Making a bootstrap see the offset charge of a Cooper-pair box with Josephson energy −0.5 cos φ + 0.25 cos 3φ

An island has H = 4(n − g)² + V in units of e²/2C, with V = −0.5 cos φ + 0.25 cos 3φ and offset charge g = 0.25. The phase has period 2π, and n = −i d/dφ counts Cooper pairs, with no cut-off. Bound the ground energy E₀.

Bounds, including those on the charging energy, ε and the shift, are rounded outwards (lower ones down, upper ones up). Gaps and percentages come from the printed numbers.

The charging energy is 4n² − 2n + 0.25. With u = exp(iφ), n − g has the same commutators as n, so squares alone can't prove more than the ground energy at g = 0. But charges are integers, which makes P = n(n − 1) nonnegative.

Subtracting
  1.8n(n − 1)
leaves the charging energy 2.2n² − 0.2n + 0.25, which is at least 0.2454 for all real n. Its offset can only raise the energy, so E₀ ≥ 0.2454 + min ε, where ε is the local energy of any exp F under 2.2n² + V. Take
  F = 0.18 cos φ − 0.01 cos 3φ
  ∂F = −0.18 sin φ + 0.03 sin 3φ
  ε = −0.03663 − 0.104 cos φ + 0.04752 cos 2φ + 0.052 cos 3φ − 0.01188 cos 4φ + 0.00099 cos 6φ
A sum of squares proves ε ≥ −0.16, so E₀ ≥ 0.0854. On the charge states −1, 0, 1, 3,
  H = [6.25, −0.25, 0, 0; −0.25, 0.25, −0.25, 0.125; 0, −0.25, 2.25, 0; 0, 0.125, 0, 30.25],
and the vector (0.04, 1, 0.12, 0) gives E₀ ≤ 0.20906.

Level L imposes ⟨O†O⟩ ≥ 0 on products of up to L of V's exponentials, or up to L − 1 and one charge, and ⟨O†PO⟩ ≥ 0 on products of up to L − 1. The duals are checked exactly. The gap is the distance to the best upper bound, relative to the shift E₀(g) − E₀(0) ≈ 0.240.

L | free moments | lower bound without P | with P | gap | seconds
1 | 9 | −0.078 | 0.121 | 0.36 | 0.02
2 | 26 | −0.031884 | 0.208006 | 3.9×10⁻⁴ | 0.04
3 | 44 | −0.03187845 | 0.20809858 | 8.3×10⁻⁸ | 0.1

A trial state with |n| ≤ 30 gives E₀ ≤ 0.20809860. At g = 0, the last bound without P and a similar trial state put E₀(0) in [−0.03187845, −0.03187844], so the shift lies in [0.23997702, 0.23997705].

kept at level 2 (selected cases) | lower bound | part of the full gain
no P | −0.0319 | 0%
only ⟨P⟩ ≥ 0 | 0.1892 | 92.2%
everything | 0.2080 | 100%

The last optimum without P has ⟨n⟩ = g and ⟨n(n − 1)⟩ = −0.18, which no integer charge allows.

As the offset varies:

g | E₀, from level 2 and a trial state
0.1 | [0.006812, 0.006854]
0.2 | [0.122288, 0.122359]
0.3 | [0.31126, 0.31140]
0.4 | [0.55867, 0.55904]
0.5 | [0.7388, 0.7417]